Three lower bounds compared for a linear rotor in an axial field

(a) A linear rotor has H = L² + V with V = 4 cos²θ − cos³θ, in units of its rotational constant. E₀ is its lowest energy. Bound E₀ by a solvable potential, by a factorization and by Temple's inequality.
(b) As in (a), with V = 4 cos²θ − 4 cos³θ.

Bounds are rounded outwards (lower ones down, upper ones up), and energy variances are rounded up. Gaps, percentages and ratios of misses come from the rounded numbers as printed.

(a) The ground state has no node, so work among functions of θ alone. Here ∇²ψ = ψ″ + ψ′ cot θ, with weight sin θ. With c = cos θ ∈ [−1, 1], V = 4c² − c³.

Without V, level n is n(n + 1). Since
  V = 4c² − c³ = c²(4 − c) ≥ 0
min–max gives E₀ ≥ 0.

For real W(θ), integrating ‖ψ′ + Wψ‖² by parts gives H = A†A + U, with A = d/dθ + W and U = V + div W − W², where div W = W′ + W cot θ. As A†A ≥ 0, E₀ ≥ inf U, and a number lies under U if the difference can be written with no negative term. With W = ac sin θ, U = a²c⁴ − c³ + (−a² + 3a + 4)c² − a, and inf U is largest near a = −0.943. For W = −(11c/12) sin θ,
  div W = 11/12 − 11c²/4 and W² = 121c²/144 − 121c⁴/144
  U = 121c⁴/144 − c³ + 59c²/144 + 11/12
  U − 11/12 = 121c⁴/144 − c³ + 59c²/144 = (36/59)c²(c − 59/72)² + 1955c⁴/8496 ≥ 0
so E₀ ≥ 11/12 > 0.9166.

Let E₁ be the next level in this sector. Without V, level n is n(n + 1). Since
  V = 4c² − c³ = c²(4 − c) ≥ 0
min–max gives E₁ ≥ 2. If E₁ ≥ ρ, then (H − E₀)(H − ρ) ≥ 0, so a state of mean energy η < ρ and variance σ² gives Temple's bounds η − σ²/(ρ − η) ≤ E₀ ≤ η.

For ψ = 1 + c/8 − c²/2, (H − 1)ψ = c⁵/2 − 17c⁴/8 − c³/2 + 3c²/2 + c/8. Averaging over the normalized measure, ⟨cⁿ⁺²⟩/⟨cⁿ⟩ = (n + 1)/(n + 3) and odd moments vanish, so ⟨c²⟩ = 1/3, ⟨c⁴⟩ = 1/5, ⟨c⁶⟩ = 1/7, ⟨c⁸⟩ = 1/9 and ⟨c¹⁰⟩ = 1/11. Then
  ‖ψ‖² = ⟨c⁴/4 − c³/8 − 63c²/64 + c/4 + 1⟩ = 1/20 − 21/64 + 1 = 231/320
  (ψ, (H − 1)ψ) = ⟨−c⁷/4 + 9c⁶/8 + 31c⁵/64 − 47c⁴/16 − 3c³/8 + 97c²/64 + c/8⟩ = 9/56 − 47/80 + 97/192 = 527/6720
  ‖(H − 1)ψ‖² = ⟨c¹⁰/4 − 17c⁹/8 + 257c⁸/64 + 29c⁷/8 − 6c⁶ − 65c⁵/32 + 17c⁴/8 + 3c³/8 + c²/64⟩ = 1/44 + 257/576 − 6/7 + 17/40 + 1/192 = 2327/55440
so η = 1 + (527/6720)/(231/320) = 5378/4851 and σ² = (2327/55440)/(231/320) − (527/4851)² < 0.0464. Thus E₀ ≥ 5378/4851 − 0.0464/(2 − 5378/4851) > 1.0565.

So 1.0565 ≤ E₀ ≤ 1.1087, a gap of 4.7% of the zero-point energy. Numerically (uncertified) E₀ ≈ 1.10581. On the same scale the lower bounds 0.0000, 0.9166 and 1.0565 miss it by 100%, 17% and 4.5%, and the upper by 0.26%. Here Temple's inequality comes 0.18921/0.04931 ≈ 3.8 times closer than the factorization.

(b) With c = cos θ ∈ [−1, 1], V = 4c² − 4c³.

Without V, level n is n(n + 1). Since
  V = 4c² − 4c³ = 4c²(1 − c) ≥ 0
min–max gives E₀ ≥ 0.

With W = (bc² + ac) sin θ, U = b²c⁶ + 2abc⁵ + (a² − b²)c⁴ + (−2ab + 4b − 4)c³ + (−a² + 3a + 4)c² − 2bc − a, and inf U is largest near a = −0.496 and b = 0.639. For W = (3c²/4 − c/2) sin θ,
  div W = 3c³ − 3c²/2 − 3c/2 + 1/2 and W² = −9c⁶/16 + 3c⁵/4 + 5c⁴/16 − 3c³/4 + c²/4
  U = 9c⁶/16 − 3c⁵/4 − 5c⁴/16 − c³/4 + 9c²/4 − 3c/2 + 1/2
  U − 1/5 = (9/16)c⁴(c − 2/3)² + (c − 1/3)²[(1 − c)(9c/16 + 19/16) + 881/1752] + (15/73)(c − 133/180)² ≥ 0
so E₀ ≥ 1/5 = 0.2.

Without V, level n is n(n + 1). Since
  V = 4c² − 4c³ = 4c²(1 − c) ≥ 0
min–max gives E₁ ≥ 2.

For ψ = 1 + 3c/5 − c²/5, (H − 1)ψ = 4c⁵/5 − 16c⁴/5 − 8c³/5 + 3c² + 3c/5 − 3/5. Averaging over the normalized measure, ⟨cⁿ⁺²⟩/⟨cⁿ⟩ = (n + 1)/(n + 3) and odd moments vanish, so ⟨c²⟩ = 1/3, ⟨c⁴⟩ = 1/5, ⟨c⁶⟩ = 1/7, ⟨c⁸⟩ = 1/9 and ⟨c¹⁰⟩ = 1/11. Then
  ‖ψ‖² = ⟨c⁴/25 − 6c³/25 − c²/25 + 6c/5 + 1⟩ = 1/125 − 1/75 + 1 = 373/375
  (ψ, (H − 1)ψ) = ⟨−4c⁷/25 + 28c⁶/25 − 4c⁵/5 − 119c⁴/25 + 2c³/25 + 87c²/25 + 6c/25 − 3/5⟩ = 4/25 − 119/125 + 29/25 − 3/5 = −29/125
  ‖(H − 1)ψ‖² = ⟨16c¹⁰/25 − 128c⁹/25 + 192c⁸/25 + 376c⁷/25 − 392c⁶/25 − 72c⁵/5 + 273c⁴/25 + 138c³/25 − 81c²/25 − 18c/25 + 9/25⟩ = 16/275 + 64/75 − 56/25 + 273/125 − 27/25 + 9/25 = 559/4125
so η = 1 + (−29/125)/(373/375) = 286/373 and σ² = (559/4125)/(373/375) − (87/373)² < 0.0819. Thus E₀ ≥ 286/373 − 0.0819/(2 − 286/373) > 0.700.

So 0.700 ≤ E₀ ≤ 0.767, a gap of 8.8% of the zero-point energy. Numerically (uncertified) E₀ ≈ 0.7596. On the same scale the lower bounds 0.000, 0.200 and 0.700 miss it by 100%, 74% and 7.8%, and the upper by 0.97%. Here Temple's inequality comes 0.5596/0.0596 ≈ 9.4 times closer than the factorization.